Stability against breakup of α p̄ p̄ π⁻

Four point charges move in continuous three-dimensional space, with H = Σ pᵢ²/2mᵢ + Σᵢ<ⱼ qᵢqⱼ/rᵢⱼ and ħ = 1. Particles 1 to 4 are α, p̄, p̄, π⁻, with charges +2, −1, −1, −1 and masses 35.28, 8.88, 8.88, 1.321 in muon masses, so that energies are in muonic hartree. Only Coulomb forces act, and nothing decays. E is the bottom of the spectrum, at zero total momentum, with identical particles symmetric in space. Labels such as 12 name groups of particles. Is there a bound state, and by how much?

All bounds are rounded outwards (lower ones down, upper ones up). Percentages come from the printed numbers and, except the first trial function's, are rounded down.

By the HVZ theorem the continuum starts at the lowest breakup into two fragments. A trial energy proves binding only against lower bounds on those. A fragment with no attraction counts as 0, and a pair with attraction −g/r and ν = 1/mᵢ + 1/mⱼ has −g²/(2ν). Triples are bounded below by a verified local energy (Barta) or by their pairs. Upper bounds come from Gaussians or from their own breakups. Rounded outwards:
12 (α p̄), 13: g = 2, ν = 1/35.28 + 1/8.88, energy [−14.18870, −14.18869]
14 (α π⁻): g = 2, ν = 1/35.28 + 1/1.321, energy [−2.54665, −2.54664]
123 (α p̄ p̄): [−20.54304, −20.50401], at least 44% below its pair 12
124 (α p̄ π⁻), 134: [−14.87824, −14.84902], at least 4.6% below its pair 12

The breakups, up to symmetry, are:
fragments | their charges | energy
123 + 4 | 0, −1 | [−20.54304, −20.50401]
124 + 3 | 0, −1 | [−14.87824, −14.84902]
12 + 34 | +1, −2 | [−14.18870, −14.18869]
14 + 23 | +1, −2 | [−2.54665, −2.54664]
234 + 1 | −3, +2 | 0
The lowest is 123 + 4.

A first trial function is exp(−Σ aᵢⱼrᵢⱼ²), with a₁₂ = a₁₃ = 39, a₁₄ = 0.012 and the rest zero. Its kinetic energy is (3/2)Σaν ≈ (3/2)(2 × 39 × 0.1410 + 0.012 × 0.7853) ≈ 16.51. Each ⟨1/r⟩ is √(8/(πΩ)), where Ω is the pair's resistance in a network of conductances aᵢⱼ: Ω₁₂ = Ω₁₃ = 0.02564, Ω₁₄ = 83.33, Ω₂₃ = 0.05128, Ω₂₄ = Ω₃₄ = 83.36. The potential energy is −4 × 9.966 − 2 × 0.1748 + 7.047 + 2 × 0.1748 ≈ −32.82. The total, about −16.31, is 21% short of −20.54304.

Sums of such Gaussians, symmetrized and with every aᵢⱼ locally optimized as a random search adds terms, under a growing cap on their widths, give in ball arithmetic the upper bounds U. Margins are relative, and rounded down.
Gaussians | U | margin below −20.54304 | below −20.50401 (no proof) | seconds
1 | −18.119 | −11.8% | −11.7% | 0.06
3 | −20.214 | −1.61% | −1.42% | 0.2
8 | −20.467 | −0.371% | −0.181% | 0.8
20 | −20.49994 | −0.210% | −0.0199% | 1.6
60 | −20.50094 | −0.205% | −0.0150% | 3.2
200 | −20.50366 | −0.192% | −0.00171% | 13

The best U stays 3.5×10⁻⁴ above the fragments' upper bound, with ⟨r₂₄⟩ = 50 in the last trial state. So no binding is found, though these bounds don't exclude it. A separate splitting of H into triples gives E ≥ −20.735, so the binding energy is at most 0.231.